Building a superpotential for a power plus a logarithm, one function at a time

In the continuum in three dimensions, H = −∇² + V(r) (ħ = 1, mass ½), with V(r) = ln r − 1/r. Bound the lowest level E with ℓ = 3 and with ℓ = 6 by factorizing H. Errors are relative to the kinetic energy.

Bounds are rounded outwards (lower ones down, upper ones up). Errors come from the printed numbers, unless stated otherwise.

For ℓ = 3 and any φ(r), let A = d/dr − 4/r + φ. On reduced radial functions H = A†A + L, where L = V + φ′ + 8φ/r − φ², so E ≥ inf L (Barta), as A†A ≥ 0. If the solution of Au = 0 has a finite norm and energy, it gives the upper bound ⟨L⟩. Maximizing inf L is a convex problem. Of 27 candidate terms, each step adds the one that does best and can be rounded and proved in interval arithmetic, with near ties going to the shorter formula. A few of the others, picked by rank, are compared with it, using unrounded and uncertified optima. The tables give each step's bounds, L at a few radii, and the time to round and prove the lower bound. Errors are measured from the middle of the node count's interval.

1. Alone, a constant leaves an error of 9.2%. Using 1/(20 + r) instead would make it 1.6 times as large, and using e^(−0.05r) instead would make it 1.7 times as large. With φ = 0.8, L = 5.4/r − 0.64 + ln r ≥ 2.046, tightest at r ≈ 5.4. Here u = r⁴ exp(−0.8r).
2. Adding 1/(10 + r) removes 97% of the error. That gain would be 99% as large with r/√(100 + r²), 95% with r e^(−0.0025r²) and under 1% with 1/r. With φ = 1.53 − 11.77/(10 + r), L = 11.24/r − 2.3409 + ln r − 94.16/(r(10 + r)) + 36.0162/(10 + r) − 126.7629/(10 + r)² ≥ 2.0987, tightest at r ≈ 4.8 and 10. Here u = r⁴ (10 + r)^(11.77) exp(−1.53r).
3. Adding r/√(4 + r²) removes 95% of the error. That gain would be 88% as large with 1/(2 + r), 73% with r e^(−0.2r) and under 1% with 1/r. With φ = 1.34 − 11.287/(10 + r) + 0.16617r/√(4 + r²), L = 9.72/r − 1.7956 + ln r + 1.49553/√(4 + r²) − 0.4453356r/√(4 + r²) − 90.296/(r(10 + r)) + 30.24916/(10 + r) − 0.0276124689r²/(4 + r²) + 3.75112158r/((10 + r)√(4 + r²)) − 116.109369/(10 + r)² − 0.16617r²/(4 + r²)^(3/2) ≥ 2.100438, tightest at r ≈ 4.3 and 7.4.
4. Adding r e^(−0.04r²) removes 59% of the error. That gain would be 86% as large with r e^(−0.05r). With φ = 1.37 − 11.517/(10 + r) + 0.1476r/√(4 + r²) + 0.001373r e^(−0.04r²), φ′ = 11.517/(10 + r)² + 0.5904/(4 + r²)^(3/2) + 0.00005492(25 − 2r²)e^(−0.04r²) and L ≥ 2.100496, tightest at r ≈ 3.6 and 6.3.
5. Adding r/√(100 + r²) removes 82% of the error. That gain would be 99% as large with r e^(−0.1r). With φ = 1.44 − 12.21/(10 + r) + 0.14151r/√(4 + r²) + 0.0013864r e^(−0.04r²) − 0.04055r/√(100 + r²), φ′ = 12.21/(10 + r)² + 0.56604/(4 + r²)^(3/2) + 0.000055456(25 − 2r²)e^(−0.04r²) − 4.055/(100 + r²)^(3/2) and L ≥ 2.1005291, tightest at r ≈ 2.3, 3.7, 5.8 and 8.4.

A validated node count gives 2.100536359 < E < 2.100536360, with a kinetic energy near 0.596.
step | lower | error | upper | error | L(2) | L(4) | L(5.6) | L(7.4) | L(10) | time
1 | 2.046 | 9.2% | 2.111 | 1.8% | 2.753 | 2.096 | 2.047 | 2.091 | 2.203 | 8 ms
2 | 2.0987 | 0.31% | 2.100574 | 0.0063% | 2.1700 | 2.0998 | 2.0990 | 2.0994 | 2.0988 | 50 ms
3 | 2.100438 | 0.017% | 2.10053649 | 0.000022% | 2.101368 | 2.100451 | 2.100497 | 2.100442 | 2.101347 | 0.2 s
4 | 2.100496 | 0.0068% | 2.100536419 | 0.000010% | 2.100603 | 2.100501 | 2.100503 | 2.100523 | 2.101091 | 0.2 s
5 | 2.1005291 | 0.0012% | 2.1005363665 | 1.2×10⁻⁶% | 2.1005655 | 2.1005299 | 2.1005293 | 2.1005323 | 2.1006022 | 0.4 s

Refitting without one term multiplies the final unrounded error by 98 (a constant), 83 (1/(10 + r)), 49 (r/√(4 + r²)), 11 (r e^(−0.04r²)) and 5.5 (r/√(100 + r²)). At step 5 the dual optimum (uncertified), the lowest-energy distribution that these terms can't rule out, puts probabilities 0.02, 0.23, 0.56 and 0.19 at r ≈ 2.28, 3.76, 5.64 and 8.51. Its ⟨r⟩ ≈ 5.69 and ⟨V⟩ ≈ 1.51 compare with the true 5.69 and 1.50.

For ℓ = 6, L = V + φ′ + 14φ/r − φ².

1. Alone, a constant leaves an error of 5.6%. Using 1/(50 + r) instead would make it 1.4 times as large, and using e^(−0.02r) instead would make it 1.5 times as large. With φ = 0.74, L = 9.36/r − 0.5476 + ln r ≥ 2.688, tightest at r ≈ 9.3. Here u = r⁷ exp(−0.74r).
2. Adding e^(−0.1r) removes 98% of the error. That gain would be 99% as large with 1/(10 + r). With φ = 1.028 − 0.7613e^(−0.1r), L = 13.392/r − 1.056784 + ln r − 10.6582e^(−0.1r)/r + 1.6413628e^(−0.1r) − 0.57957769e^(−0.2r) ≥ 2.71818, tightest at r ≈ 6.4 and 11. Here u = r⁷ exp(−1.028r − 7.613e^(−0.1r)).
3. Adding e^(−0.02r) removes 41% of the error. That gain would be 99% as large with r/√(2500 + r²). With φ = 1.2 − 19e^(−0.1r)/29 − 0.25686e^(−0.02r), L = 15.8/r − 1.44 + ln r − 3.59604e^(−0.02r)/r + 0.6216012e^(−0.02r) − 0.0659770596e^(−0.04r) − 266e^(−0.1r)/(29r) + 95e^(−0.1r)/58 − 244017e^(−0.12r)/725000 − 361e^(−0.2r)/841 ≥ 2.7184, tightest at r ≈ 7.5 and 12.

A validated node count gives 2.71871559 < E < 2.71871560, with a kinetic energy near 0.553.
step | lower | error | upper | error | L(5) | L(7.7) | L(9.8) | L(12) | L(20) | time
1 | 2.688 | 5.6% | 2.7242 | 0.99% | 2.934 | 2.709 | 2.690 | 2.717 | 2.916 | 10 ms
2 | 2.71818 | 0.097% | 2.7187231 | 0.0014% | 2.72047 | 2.71848 | 2.71833 | 2.71840 | 2.7479 | 60 ms
3 | 2.7184 | 0.057% | 2.7187179 | 0.00042% | 2.72526 | 2.71841 | 2.71854 | 2.71842 | 2.7334 | 90 ms

At step 3 the dual optimum (uncertified), the lowest-energy distribution that these terms can't rule out, puts probabilities 0.457 and 0.543 at r ≈ 7.58 and 11.9. Its ⟨r⟩ ≈ 9.93 and ⟨V⟩ ≈ 2.16 compare with the true 9.94 and 2.17.

These factorizations alone put the excitation energy between 0.61786 and 0.61819.